Branching on symmetry in a 2-RDM bound: 7 electrons in 7 orbitals of the radical anion of acrylic acid with its C2–H8 bond stretched to 1.30 Å

C₃H₄O₂⁻, the radical anion of acrylic acid (SMILES C=CC(=O)O, with its heavy atoms numbered from the left), with its C2–H8 bond stretched from 1.09 to 1.30 Å. Bond lengths in Å: C1–C2, C2–C3 1.39; C1–H6 1.08. We keep 7 electrons in 7 atom-centred combinations of ROHF/6-31G orbitals of the doublet, and freeze the other 32. They are 1 = sp(C1→H6), 2 = s(H6), 3 = sp(C2→H8), 4 = s(H8), 5 = p(C1), 6 = p(C2), 7 = p(C3).

H = Σ h_pq E_pq + ½ Σ (pq|rs)(E_pq E_rs − δ_qr E_ps), where E_pq = a_p†a_q + b_p†b_q, and a and b annihilate up and down electrons. Our bounds are for this finite model, defined by these rounded integrals, with h_pq = h_qp, (pq|rs) = (qp|rs) = (rs|pq) and all others zero. Repulsion integrals under 2 were replaced by their mean field. All energies are in millihartree.
h11 = −2361, h22 = −1825, h33 = −2367, h44 = −1791, h55 = −2121, h66 = −2194, h77 = −1309, h12 = −418, h13 = 92, h14 = −12, h23 = −15, h24 = −8, h34 = −275, h56 = −111, h57 = −67, h67 = −147
(11|11) = 810, (11|22) = 499, (11|33) = 296, (11|44) = 201, (11|55) = 569, (11|66) = 302, (11|77) = 196, (22|22) = 820, (22|33) = 212, (22|44) = 152, (22|55) = 365, (22|66) = 221, (22|77) = 175, (33|33) = 777, (33|44) = 441, (33|55) = 294, (33|66) = 593, (33|77) = 298, (44|44) = 754, (44|55) = 207, (44|66) = 339, (44|77) = 213, (55|55) = 534, (55|66) = 304, (55|77) = 197, (66|66) = 599, (66|77) = 310, (77|77) = 561
(12|12) = 13, (13|13) = 2, (15|15) = 62, (25|25) = 5, (34|34) = 11, (36|36) = 62, (46|46) = 4, (56|56) = 4, (57|57) = 4, (67|67) = 6
(11|13) = 8, (11|14) = 5, (11|23) = −3, (11|24) = −2, (11|34) = −7, (11|56) = −10, (11|57) = 26, (22|12) = 20, (22|13) = 3, (22|14) = 4, (22|23) = −5, (22|24) = −6, (22|34) = −5, (22|56) = −5, (22|57) = 11, (33|12) = −8, (33|13) = 8, (33|14) = −3, (33|34) = −10, (33|56) = −8, (33|57) = 8, (33|67) = −7, (44|12) = −5, (44|13) = 2, (44|14) = −3, (44|23) = 3, (44|24) = −5, (44|34) = 6, (44|56) = −4, (44|57) = 2, (55|12) = −8, (55|14) = 3, (55|23) = −2, (55|34) = −5, (55|56) = −3, (55|57) = 21, (66|12) = −6, (66|13) = 3, (66|14) = −2, (66|34) = −15, (66|56) = −4, (66|57) = 8, (66|67) = −2, (77|13) = 2, (77|34) = −4, (77|57) = 3, (77|67) = −10
(13|56) = −2, (15|16) = −5, (15|17) = 4, (15|25) = 5, (15|35) = −3, (15|45) = 2, (16|36) = −2, (35|36) = −4, (36|37) = −3, (36|46) = 3

We want a narrow window on the energy E of the lowest doublet. Does symmetry help more than further positivity conditions? The variational 2-RDM (two-electron reduced density matrix) lower bound, or bootstrap, is a semidefinite program. Its unknowns are the one- and two-body moments (expectation values), and it minimizes ⟨H⟩ under conditions that the true state meets. The moments that it finds, the minimizer, need not be those of any state. They can be taken real, and averaged over spin rotations and the changes of orbitals' signs that leave H unchanged. For an open shell, averaging over rotations makes the program smaller but the bound weaker. We start with the sum rules ⟨N⟩ = 7, ⟨E_pq N⟩ = 7⟨E_pq⟩ and ⟨S²⟩ = ¾, and with ⟨O†O⟩ ≥ 0 for every O that removes two electrons (the P condition), adds two (Q) or moves one (G). Our plan from the start is to branch on a symmetry. In the first step we compare that with some cheap conditions, and then we set a target for the gap. At each later step we try further conditions, going on to larger ones, up to a limit, if none gains much. We shortlist them by their results, and from that list keep the cheapest that meets the target, or else the cheapest that gains at least two thirds as much as the best.

For orbital 1, say, α1 = a1†a1, β1 = b1†b1, α1′ = 1 − α1, n1 = E11, q1 = n1 − 1, S1 is its spin, and s1 projects on single occupation. A configuration lists the number of electrons in each orbital. The upper bound comes from a trial state, here the lowest doublet eigenvector, at −9202.086. Its main configurations, with their weights rounded down, are 1111111 15.6%, 1111120 9.9%, 2011111 7.3%, 1120111 5.2%, 1111210 4.3%, 2011120 4.2%. Numbers are computed in floating point unless they are called proved. Proved bounds are rounded outwards. Unproved energies and gains can be off by 1 in their last digit, as we round them so that they add up. Working uses the printed numbers, an expectation value given without working uses the unrounded moments, and a 0 may be a small number rounded.

Step 1. P, Q and G give −9213.626, which leaves a gap of 11.540. We show a few of the moments, rounded, in units of 10⁻⁴. We mostly pick ones that differ a lot from the trial state's, or that a test below depends on.
moment | meaning | trial state | minimizer
S1·S5 | spin correlation of sp(C1→H6) and p(C1) | 203 | 370
S2·S5 | spin correlation of s(H6) and p(C1) | −218 | −360
S3·S6 | spin correlation of sp(C2→H8) and p(C2) | 174 | 293
S5·S6 | spin correlation of p(C1) and p(C2) | −1699 | −1890
S6·S7 | spin correlation of p(C2) and p(C3) | −2636 | −2763
E31 | an electron from sp(C1→H6) to sp(C2→H8) | −1327 | −1457
E65 | an electron from p(C1) to p(C2) | 5462 | 5533
Against the trial state, the minimizer changes the terms of H that move no electrons by −15.90. Among the others, it saves most on moving an electron from sp(C1→H6) to sp(C2→H8) (−3.01), then an electron from p(C1) to p(C2) (−2.20), then a pair from sp(C2→H8) to p(C2) (−0.94).

To find the numbered tests, we scan thousands of simple inequalities at the minimizer, and pick a few that it breaks, favouring short ones with a large estimated gain. For contrast, we sometimes add one that it meets.

(1) X = α5 + α6 + α7 − 1 takes integer values, so X(X − 1) ≥ 0.
⟨½X(X − 1)⟩ = ⟨1 − α5 − α6 − α7 + α5α6 + α5α7 + α6α7⟩ = 10000 − 5928 − 5870 − 3200 + 2456 + 2117 + 376 = −49, which is impossible. The trial state gives 6.2.

Erdahl's T1 condition is ⟨O†O + OO†⟩ ≥ 0 for any sum O of products of three annihilators. The three-body terms cancel. T2 is like T1, but for products of a creator followed by two annihilators. T2′ extends T2 by letting each of its two squares add its own single annihilators, on any of the same orbitals, to O. Three sets in braces give the orbitals for each of O's three factors. We can ask that a few orbitals have a positive reduced density matrix, with only the electron numbers and spins that the other orbitals can complete. Its higher moments are new unknowns, shared with any other condition on those orbitals.
A condition's cost is its number of Lagrange multipliers: one for an equation or inequality, and r(r + 1)/2 for each spin block with r rows, which makes 3724 for P, Q and G. Its least eigenvalue is that of its matrix at the current minimizer, in the moments' units, with a row for each distinct product of operators. Its gain is the rise in the bound when we add it and solve again. A density matrix has a row for each allowed state. Higher moments are chosen to make the least eigenvalue as large as possible, even where kept conditions share them.
To search for good orbitals for a type of condition, we estimate the gains of many choices, solve with up to three of the most promising, and list the best. Other candidates may just take the orbitals of a numbered test. In all we solve with 11 conditions, and list 5.
condition | cost | least eigenvalue | gain
(1) for every choice of orbitals | 35 | – | 0.706
density matrix of {5,6,7} | 105 | −9.2 | 2.246
T2′ on {5,7}†{5,6}{5,6,7} | 274 | −70 | 1.350
T2 on {5,6,7}†{5,7}{5,6,7} | 345 | −133 | 1.850
T1 on {4,7}{6,7}{1,3,5,7} | 380 | −50 | 1.780

Now consider symmetry. Every term of H changes the number of electrons in {5,6,7} by an even amount, so an eigenstate can be taken to have a definite parity there, which is that of the number of singly occupied orbitals.
{5,6,7} is odd in the trial state, which requires four inequalities. The minimizer does worst on 1 − s5 + s6 − s7 ≥ 0, with ⟨1 − s5 + s6 − s7⟩ = 10000 − 7560 + 5803 − 5844 = 2399, which passes this test.

We can add the density matrix of such a set with both parities, or branch: solve once with only its even states and once with only its odd ones, and take the lower of the two bounds.
orbitals | both parities | even | odd | gain
{5,6,7} | −9211.380 | −8998.178 | −9211.369 | 2.257
As planned, we branch on {5,6,7}, which gains more than the best of the conditions above, though we put a low cap on their cost. The density matrix with both parities already gives 2.246 of that gain. Adding all of T1 instead would gain 9.140 at a cost of 6958. The even branch is already above the trial state, so only the odd one needs more work, and its gap is 9.283. We set a target of 1.5. From now on, a density matrix keeps only the states that can occur in that branch.

Step 2.
moment | meaning | trial state | minimizer
q1q5 | excess electrons in sp(C1→H6) times excess electrons in p(C1) | 15 | −95
S1·S2 | spin correlation of sp(C1→H6) and s(H6) | −4267 | −4309
S1·S5 | spin correlation of sp(C1→H6) and p(C1) | 203 | 403
S3·S6 | spin correlation of sp(C2→H8) and p(C2) | 174 | 348
E31 | an electron from sp(C1→H6) to sp(C2→H8) | −1327 | −1446

(2) This tests the amplitude for moving two electrons from sp(C1→H6) and s(H6) to sp(C2→H8) and s(H8) with the T1 operators u = a1a2b5, v = a3a4b5 and w = a1b2a5, writing (u,v) for ⟨u†v + vu†⟩.
(u,u) = ⟨α1α2β5 + α1′α2′β5′⟩ = ⟨1 − α1 − α2 − β5 + α1α2 + α1β5 + α2β5⟩ = 10000 − 5480 − 4521 − 5935 + 55 + 3050 + 2852 = 21
(v,v) = ⟨α3α4β5 + α3′α4′β5′⟩ = ⟨1 − α3 − α4 − β5 + α3α4 + α3β5 + α4β5⟩ = 10000 − 5113 − 4887 − 5935 + 56 + 3104 + 2859 = 84
(w,w) = ⟨α1β2α5 + α1′β2′α5′⟩ = ⟨1 − α1 − β2 − α5 + α1β2 + α1α5 + β2α5⟩ = 10000 − 5480 − 4521 − 5935 + 2928 + 3318 + 2852 = 3162
(u,v) = ⟨a3†a4†a2a1⟩ = −54
(u,w) = ⟨−a2†b5†b2a5⟩ = −263
(v,w) = 0
For O = 12u + 6v + w, (O,O) = 144(21) + 36(84) + 3162 + 144(−54) + 24(−263) + 12(0) = −4878, which is impossible. The trial state gives 2572.

(3) This tests the amplitude for moving an electron from s(H6) to sp(C2→H8) with the T2 operators u = b1†a1a2, v = b1†a1a3 and w = b5†a2a5.
(u,u) = ⟨α1β1′α2 + α1′β1α2′⟩ = ⟨β1 − α1β1 + α1α2 − β1α2⟩ = 5480 − 2567 + 55 − 2928 = 40
(v,v) = ⟨α1β1′α3 + α1′β1α3′⟩ = ⟨β1 − α1β1 + α1α3 − β1α3⟩ = 5480 − 2567 + 2722 − 2787 = 2848
(w,w) = ⟨α2α5β5′ + α2′α5′β5⟩ = ⟨β5 + α2α5 − α2β5 − α5β5⟩ = 5935 + 2589 − 2852 − 2175 = 3497
(u,v) = ⟨a3†a2α1 − a3†a2β1⟩ = 386 − 34 = 352
(u,w) = ⟨a1†b5†b1a5⟩ = −269
(v,w) = 0
For O = 16u − 2v + w, (O,O) = 256(40) + 4(2848) + 3497 − 64(352) + 32(−269) − 4(0) = −6007, which is impossible. The trial state gives 1972.

Braces limit O to some orbitals. Doublet or quartet limits O to that spin.
We solve with 17 conditions, and list 9.
condition | cost | least eigenvalue | gain
(3) with any coefficients | 6 | −23 | 1.220
(2) with any coefficients | 6 | −27 | 0.675
T2 on {1,2} | 39 | 40 | 0.000
T1 on {5}{1,3}{2,4} | 46 | −45 | 1.448
T2′ on {1,2} | 81 | 15 | 0.000
T2′ on {1,2}†{5}{1,2} | 115 | −9.3 | 0.009
quartet T2 on {1,2,3,5} | 300 | −29 | 1.498
T1 on {1,4}{3,5}{2,4,6} | 308 | −39 | 2.043
T2 on {5,6,7}†{5,7}{5,6,7} | 345 | 5.7 | 0.000
We keep T1 on {5}{1,3}{2,4}, and the gap falls to 7.835.

Step 3.
moment | meaning | trial state | minimizer
s2 | s(H6) singly occupied | 5808 | 5851
S3·S6 | spin correlation of sp(C2→H8) and p(C2) | 174 | 383
S4·S6 | spin correlation of s(H8) and p(C2) | −186 | −386
E31 | an electron from sp(C1→H6) to sp(C2→H8) | −1327 | −1459
E12E31 | electrons from s(H6) to sp(C1→H6) and from sp(C1→H6) to sp(C2→H8) | −1359 | −1497

(4) This tests the amplitude for moving an electron from s(H6) to sp(C2→H8) with the T1 operators u = a1a2b2, v = b1a2a3 and w = a1a5b5.
(u,u) = ⟨α1α2β2 + α1′α2′β2′⟩ = ⟨1 − α1 − α2 − β2 + α1α2 + α1β2 + α2β2⟩ = 40
(v,v) = ⟨β1α2α3 + β1′α2′α3′⟩ = ⟨1 − β1 − α2 − α3 + β1α2 + β1α3 + α2α3⟩ = 2955
(w,w) = ⟨α1α5β5 + α1′α5′β5′⟩ = ⟨1 − α1 − α5 − β5 + α1α5 + α1β5 + α5β5⟩ = 1190
(u,v) = ⟨−a3†b1†b2a1⟩ = 362
(u,w) = ⟨a5†b5†b2a2⟩ = −90
(v,w) = 0
For O = 17u − 2v + w, (O,O) = 289(40) + 4(2955) + 1190 − 68(362) + 34(−90) − 4(0) = −3106, which is impossible. The trial state gives 1295.

(5) This tests the amplitude for moving an electron from s(H6) to sp(C2→H8) with the T2 operators u = a6†a3a4, v = a6†a2a4, w = b3†a4b6 and x = b6†a3b4.
(u,u) = ⟨α3α4α6′ + α3′α4′α6⟩ = ⟨α6 + α3α4 − α3α6 − α4α6⟩ = 79
(v,v) = ⟨α2α4α6′ + α2′α4′α6⟩ = ⟨α6 + α2α4 − α2α6 − α4α6⟩ = 2477
(w,w) = ⟨β3′α4β6 + β3α4′β6′⟩ = ⟨β3 − β3α4 − β3β6 + α4β6⟩ = 2084
(x,x) = ⟨α3β4β6′ + α3′β4′β6⟩ = ⟨β6 + α3β4 − α3β6 − β4β6⟩ = 3372
(u,v) = ⟨a3†a2α4 − a3†a2α6⟩ = −403
(u,w) = ⟨−a6†b6†b3a3⟩ = 156
(u,x) = ⟨a4†b6†b4a6⟩ = 257
(v,w) = ⟨−a6†b6†b3a2⟩ = −40
(v,x) = 0
(w,x) = 0
For O = 12u + 2v − w − x, (O,O) = 144(79) + 4(2477) + 2084 + 3372 + 48(−403) − 24(156) − 24(257) − 4(−40) − 4(0) + 2(0) = −2356, which is impossible. The trial state gives 3288. Mixing in 2356/5644 ≈ 42% of the trial state would repair it, so alone it can close at most that much of the gap.

We solve with 27 conditions, and list 12. From a long list like this one we also drop some at random, but never the best of all.
condition | cost | least eigenvalue | gain
(5) alone | 1 | – | 0.187
(5) with any coefficients | 10 | −17 | 0.203
T2 on {1,2} | 39 | 51 | 0.000
T1 on {1}{2,5}{2,3,5} | 42 | −15 | 0.818
quartet T2 on {1,2,3} | 45 | −2.8 | 0.004
quartet T2 on {1,2,3,5} | 300 | −22 | 0.398
T1 on {1,4}{3,5}{2,4,6} | 308 | −20 | 0.759
T1 on {4,5}{1,4,5}{2,3,6} | 345 | −24 | 1.583
T2′ on {3,4}†{5,7}{5,6,7} | 372 | −39 | 0.168
T2′ on {2,3,4}†{5,6,7}{5,6,7} | 825 | −68 | 0.571
T1 on {1,2,3,5,6} | 875 | −34 | 1.836
T1 on {2,5}{1,3,7}{1,2,5,6,7} | 940 | −34 | 1.466
We keep T1 on {4,5}{1,4,5}{2,3,6}, and the gap falls to 6.252.

Step 4.
moment | meaning | trial state | minimizer
s2 | s(H6) singly occupied | 5808 | 5854
S3·S6 | spin correlation of sp(C2→H8) and p(C2) | 174 | 365
S4·S6 | spin correlation of s(H8) and p(C2) | −186 | −347
E31 | an electron from sp(C1→H6) to sp(C2→H8) | −1327 | −1429
E41n4 | an electron from sp(C1→H6) to s(H8), times electrons in s(H8) | 68 | 3
Against the trial state, the minimizer changes the terms of H that move no electrons by −8.94. Among the others, it saves most on moving an electron from sp(C1→H6) to sp(C2→H8) (−2.45), then an electron from p(C1) to p(C2) (−0.97), then a pair from sp(C2→H8) to p(C2) (−0.92).

(6) This tests the amplitude for moving an electron from sp(C1→H6) to s(H8) with the T2 operators u = b4†a3a4, v = b1†a3a4, w = b4†a1a3 and x = b6†a3a6.
(u,u) = ⟨α3α4β4′ + α3′α4′β4⟩ = ⟨β4 + α3α4 − α3β4 − α4β4⟩ = 74
(v,v) = ⟨β1′α3α4 + β1α3′α4′⟩ = ⟨β1 − β1α3 − β1α4 + α3α4⟩ = 64
(w,w) = ⟨α1α3β4′ + α1′α3′β4⟩ = ⟨β4 + α1α3 − α1β4 − α3β4⟩ = 1828
(x,x) = ⟨α3α6β6′ + α3′α6′β6⟩ = ⟨β6 + α3α6 − α3β6 − α6β6⟩ = 3082
(u,v) = ⟨b4†b1 − b4†b1α3 − b4†b1α4⟩ = 14
(u,w) = ⟨−a4†a1α3 + a4†a1β4⟩ = −353
(u,x) = ⟨−a4†b6†b4a6⟩ = −231
(v,w) = ⟨a4†b4†b1a1⟩ = −18
(v,x) = ⟨−a4†b6†b1a6⟩ = 57
(w,x) = ⟨a6†b4†b6a1⟩ = −57
For O = 16u − 3v + 3w + x, (O,O) = 256(74) + 9(64) + 9(1828) + 3082 − 96(14) + 96(−353) + 32(−231) − 18(−18) − 6(57) + 6(−57) = −3930, which is impossible. The trial state gives 1995. So alone it can close at most 3930/5925 ≈ 66% of the gap.

(7) This tests the amplitude for moving an electron from s(H6) to sp(C2→H8) with the T1 operators u = a1a2b2, v = a1b2a3 and w = a1a5b5.
(u,u) = ⟨α1α2β2 + α1′α2′β2′⟩ = ⟨1 − α1 − α2 − β2 + α1α2 + α1β2 + α2β2⟩ = 38
(v,v) = ⟨α1β2α3 + α1′β2′α3′⟩ = ⟨1 − α1 − β2 − α3 + α1β2 + α1α3 + β2α3⟩ = 2796
(w,w) = ⟨α1α5β5 + α1′α5′β5′⟩ = ⟨1 − α1 − α5 − β5 + α1α5 + α1β5 + α5β5⟩ = 1203
(u,v) = ⟨a3†a2 − a3†a2α1 − a3†a2β2⟩ = −328
(u,w) = ⟨a5†b5†b2a2⟩ = −79
(v,w) = ⟨−a5†b5†b2a3⟩ = 8
For O = 17u + 2v + w, (O,O) = 289(38) + 4(2796) + 1203 + 68(−328) + 34(−79) + 4(8) = −1589, which is impossible. The trial state gives 1137.

We solve with 27 conditions, and list 12.
condition | cost | least eigenvalue | gain
(6) alone | 1 | – | 0.232
(7) with any coefficients | 6 | −5.1 | 0.170
(6) with any coefficients | 10 | −15 | 0.240
T2 on {1,2} | 39 | 51 | 0.000
T1 on {1}{2,5}{2,3,5} | 42 | −7.0 | 0.236
T2′ on {1,2} | 81 | 13 | 0.000
quartet T2 on {1,3,4,6} | 300 | −22 | 0.456
T1 on {1,4,6}{2,3,4}{1,2,3,6} | 721 | −31 | 1.148
T1 on {1,2,3,4,6} | 875 | −31 | 1.273
T1 on {1,2,3,5,6} | 875 | −24 | 0.950
density matrix of {1,2,3,5} | 925 | −0.73 | 1.925
T2′ on {2,4,5,6}†{3,6}{1,3,4} | 1806 | −44 | 1.070
We keep the density matrix of {1,2,3,5}, and the gap falls to 4.327.

Step 5.
moment | meaning | trial state | minimizer
q3q6 | excess electrons in sp(C2→H8) times excess electrons in p(C2) | −301 | −382
S3·S4 | spin correlation of sp(C2→H8) and s(H8) | −4554 | −4579
S3·S6 | spin correlation of sp(C2→H8) and p(C2) | 174 | 359
S4·S6 | spin correlation of s(H8) and p(C2) | −186 | −344
E63² | a pair from sp(C2→H8) to p(C2) | −92 | −223

(8) This tests the amplitude for moving an electron from s(H6) to sp(C2→H8) with the T1 operators u = a3a4b6, v = a2a4b6 and w = a3b4a6.
(u,u) = ⟨α3α4β6 + α3′α4′β6′⟩ = ⟨1 − α3 − α4 − β6 + α3α4 + α3β6 + α4β6⟩ = 30
(v,v) = ⟨α2α4β6 + α2′α4′β6′⟩ = ⟨1 − α2 − α4 − β6 + α2α4 + α2β6 + α4β6⟩ = 2558
(w,w) = ⟨α3β4α6 + α3′β4′α6′⟩ = ⟨1 − α3 − β4 − α6 + α3β4 + α3α6 + β4α6⟩ = 3322
(u,v) = ⟨−a3†a2 + a3†a2α4 + a3†a2β6⟩ = −281
(u,w) = ⟨−a4†b6†b4a6⟩ = −229
(v,w) = 0
For O = 11u + v + w, (O,O) = 121(30) + 2558 + 3322 + 22(−281) + 22(−229) + 2(0) = −1710, which is impossible. The trial state gives 2019. So alone it can close at most 1710/3729 ≈ 46% of the gap.

(9) Let T = S3 + S4, the spin of sp(C2→H8) and s(H8), and R = S − T. They must couple to spin ½, so T·S = ½(S² + T² − R²) is 0 if T² = 0, and otherwise has these ranges: T² = ¾, −¼ to ¾; T² = 2, −½ to 1. So T² + 3 T·S ≥ 0.
⟨T²⟩ = ⟨¾ s3 + ¾ s4 + 2 S3·S4⟩ = ¾(6191) + ¾(6223) + 2(−4579) = 152.5
⟨T·R⟩ = ⟨S1·S3 + S2·S3 + S3·S5 + S3·S6 + S3·S7 + S1·S4 + S2·S4 + S4·S5 + S4·S6 + S4·S7⟩ = −103 + 40 + (−101) + 359 + (−188) + 37 + (−125) + 98 + (−344) + 150 = −177
With T·S = T² + T·R, ⟨T² + 3 T·S⟩ = ⟨4 T² + 3 T·R⟩ = 4(152.5) + 3(−177) = 79, so it holds. The trial state gives 165.

(10) This tests the amplitude for moving an electron from sp(C1→H6) to s(H8) with the T2 operators u = b3†a3a4, v = b3†a1a3 and w = b6†a4a6.
(u,u) = ⟨α3β3′α4 + α3′β3α4′⟩ = ⟨β3 − α3β3 + α3α4 − β3α4⟩ = 5108 − 2012 + 49 − 3102 = 43
(v,v) = ⟨α1α3β3′ + α1′α3′β3⟩ = ⟨β3 + α1α3 − α1β3 − α3β3⟩ = 5108 + 2729 − 2798 − 2012 = 3027
(w,w) = ⟨α4α6β6′ + α4′α6′β6⟩ = ⟨β6 + α4α6 − α4β6 − α6β6⟩ = 5922 + 2872 − 3101 − 3088 = 2605
(u,v) = ⟨−a4†a1α3 + a4†a1β3⟩ = −352 + 4 = −348
(u,w) = ⟨a3†b6†b3a6⟩ = −239
(v,w) = 0
For O = 10u + v + w, (O,O) = 100(43) + 3027 + 2605 + 20(−348) + 20(−239) + 2(0) = −1808, which is impossible. The trial state gives 1348.

We solve with 15 conditions, and list 9.
condition | cost | least eigenvalue | gain
(8) alone | 1 | – | 0.243
(9) alone | 1 | – | 0.000
(10) with any coefficients | 6 | −19 | 0.539
T1 on {4}{6}{2,3} | 13 | −29 | 0.412
T2′ on {1,3,4} | 606 | −3.6 | 0.018
T1 on {1,2,3,4,6} | 875 | −32 | 0.800
density matrix of {1,3,4,6} | 925 | −1.2 | 2.025
quartet T2 on {1,3,4,6,7} | 1275 | −26 | 0.881
T2′ on {1,3,4,6}†{4,6}{2,3,6} | 1695 | −38 | 1.567
We keep the density matrix of {1,3,4,6}, and the gap falls to 2.302.

Step 6.
moment | meaning | trial state | minimizer
q3q6 | excess electrons in sp(C2→H8) times excess electrons in p(C2) | −301 | −335
S1·S7 | spin correlation of sp(C1→H6) and p(C3) | 46 | −10
S4·S6 | spin correlation of s(H8) and p(C2) | −186 | −272
E31 | an electron from sp(C1→H6) to sp(C2→H8) | −1327 | −1343
E65 | an electron from p(C1) to p(C2) | 5462 | 5474

(11) This tests the amplitude for moving an electron from s(H6) to sp(C2→H8) with the T1 operators u = a3a4a6, v = a2a4a6 and w = a1a4a5.
(u,u) = ⟨α3α4α6 + α3′α4′α6′⟩ = ⟨1 − α3 − α4 − α6 + α3α4 + α3α6 + α4α6⟩ = 40
(v,v) = ⟨α2α4α6 + α2′α4′α6′⟩ = ⟨1 − α2 − α4 − α6 + α2α4 + α2α6 + α4α6⟩ = 2394
(w,w) = ⟨α1α4α5 + α1′α4′α5′⟩ = ⟨1 − α1 − α4 − α5 + α1α4 + α1α5 + α4α5⟩ = 2580
(u,v) = ⟨−a3†a2 + a3†a2α4 + a3†a2α6⟩ = −311
(u,w) = ⟨a3†a6†a5a1⟩ = −57
(v,w) = ⟨a2†a6†a5a1⟩ = 1309
For O = 20u + 3v − w, (O,O) = 400(40) + 9(2394) + 2580 + 120(−311) − 40(−57) − 6(1309) = −2768, which is impossible. The trial state gives 2338. So alone it can close at most 2768/5106 ≈ 54% of the gap.

We solve with 21 conditions, and list 12.
condition | cost | least eigenvalue | gain
(11) alone | 1 | – | 0.019
T1 on {4}{5,6}{1,2,3} | 99 | −21 | 0.036
density matrix of {3,5,6,7} | 252 | −0.90 | 0.741
T2 on {1,2,3,4}†{5,6,7}{5,6,7} | 744 | −80 | 0.253
T2′ on {1,2,3,4}†{5,6,7}{5,6,7} | 1353 | −80 | 0.259
T1 on {2,3}{1,2,3,4}{1,3,5,6,7} | 1516 | −55 | 0.314
T2 on {1,5,6,7} | 2380 | −4.5 | 0.068
T1 on {1,3,4,5,6,7} | 2695 | −52 | 0.339
all of T1 | 6958 | −76 | 0.733
T2 on {1,2,3,4,5,6,7}†{1,5,6,7}{2,5,6,7} | 15526 | −82 | 0.466
T2′ on {1,2,3,5,6,7} | 30201 | −142 | 1.577
T2′ on {1,2,4,5,6,7}†{1,3,5,6}{2,3,4,5,6,7} | 36762 | −148 | 1.856
We keep T2′ on {1,2,3,5,6,7}, and the gap falls to 0.725.

That meets the target. Without branching, the same additions and the density matrix of {5,6,7} with both parities would leave 0.762. For comparison, the odd branch would leave 2.330 with all of T1 at a cost of 6958, or 0.221 with all of T2′ at a cost of 74781.

For the member of the multiplet with Sz = S, which S₊ annihilates, instead of the average over rotations, P, Q and G alone would cost 10675 and leave an energy gap of 5.386.

For the conditions that we kept, the Lagrange multipliers write H as a constant plus terms with nonnegative expectation values (a sum-of-squares certificate, too long to print). Rounding them and the trial state, checking in exact arithmetic and rounding the result outwards proves that the even branch is at least −8998.179, and that −9202.812 ≤ E ≤ −9202.086.
Evaluating the certificate in the trial state shows where the remaining gap is, rounded so as to add up: 0.011 in P, 0.018 in Q, 0.192 in G, 0.043 in the density matrix of {5,6,7}, 0.002 in T1 on {5}{1,3}{2,4}, 0.057 in T1 on {4,5}{1,4,5}{2,3,6}, 0.068 in the density matrix of {1,2,3,5}, 0.097 in the density matrix of {1,3,4,6} and 0.237 in T2′ on {1,2,3,5,6,7}.